Temple and Schur bounds for Fe₄ as a sulfide-bridged cubane

All 4 sites are Fe³⁺ (s = 5/2). H = Σ J Sᵢ·Sⱼ over 6 bonds (model values, cm⁻¹):
J = 450 on 1–2
J = 400 on 1–3, 2–4, 3–4
J = 350 on 1–4, 2–3
Bound E(S), the lowest energy of total spin S, and find the ground state's spin.

Bounds are rounded outwards (lower ones down, upper ones up), and the squared elements w and the terms of Schur's sum are rounded up. Errors and differences come from the printed numbers.

With S(…) summing spins, H is H₀ = 350 S₁·S₄ + 350 S₂·S₃ + 400 S(1,4)·S(2,3) plus V = 50 S₁·S₂. If S(1,4) and S(2,3) have spins a and b, H₀ has Kambe's levels ε = −25 a(a+1) − 25 b(b+1) + 200 S(S+1) − 6125. Also 50 S₁·S₂ ≥ −50×(5/2)×(5/2 + 1) = −437.5.

By Weyl, a sector's nth level is at least its nth ε − 437.5; ρ is this bound for n = 2. Its first Kambe state has ⟨H⟩ = η ≥ E, where each bond of V adds J × projection factors × the dot product of the groups it joins. V's squared elements w to other states follow from 6j symbols, and only nonzero ones are listed. Temple gives E ≥ η − Σw/(ρ − η) if η < ρ. The Schur complement gives E ≥ L if L < ρ and Σ w/(ε − 437.5 − L) ≤ η − L.

S = 0, 6 multiplets: (a, b) = (5, 5) at ε = −7625, (4, 4) at −7125, (3, 3) at −6725, (2, 2) at −6425, …
  η = −7625 + 50×(1/2)×(1/2)×(−30) = −8000, and ρ = −7562.5.
  To (4, 4) at −7125: w = 50²×275/144 < 4775
  Temple: E ≥ −8000 − 4775/437.5 ≥ −8010.92.
  Schur: L = −8010.66 works, as 4775/448.16 ≤ 10.655 ≤ 10.66.

S = 1, 15 multiplets: (a, b) = (5, 5) at ε = −7225, (4, 5) at −6975, (5, 4) at −6975, (4, 4) at −6725, …
  η = −7225 + 50×(1/2)×(1/2)×(−29) = −7587.5, and ρ = −7412.5.
  To (4, 5) at −6975: w = 50²×3/8 = 937.5
  To (5, 4) at −6975: w = 50²×3/8 = 937.5
  To (4, 4) at −6725: w = 50²×11/6 < 4584
  Temple: E ≥ −7587.5 − 6459/175 ≥ −7624.41.
  Schur: L = −7607.43 works, as 937.5/194.93 + 937.5/194.93 + 4584/444.93 ≤ 4.81 + 4.81 + 10.303 = 19.923 ≤ 19.93.

Diagonalization certifies −8007.7197 ≤ E(0) ≤ −8007.7196. Errors from that upper end, relative to η − E ≈ −8000 + 8007.7196 = 7.7196, with Schur and Ritz keeping the lowest Kambe states exactly:
  Weyl: ≥ −8062.5 (710%)
  Temple: ≥ −8010.92 (41%)
  1 state: ≥ −8010.66 (38%), ≤ −8000 (100%)
  2 states: ≥ −8007.776 (0.73%), ≤ −8007.54 (2.3%)
  3 states: ≥ −8007.7207 (0.014%), ≤ −8007.7166 (0.039%)
Second-order perturbation theory, −8000 − 4775/500 ≈ −8009.55, is too low by 24% of η − E.

For other spins Weyl gives E(2) ≥ −6862.5 from (5, 5), E(3) ≥ −5662.5 from (5, 5), E(4) ≥ −4062.5 from (5, 5), and no less for the rest. So S = 0 is lowest, by between −7607.43 + 8007.7196 = 400.2896 and −7587.5 + 8007.7197 = 420.2197 cm⁻¹.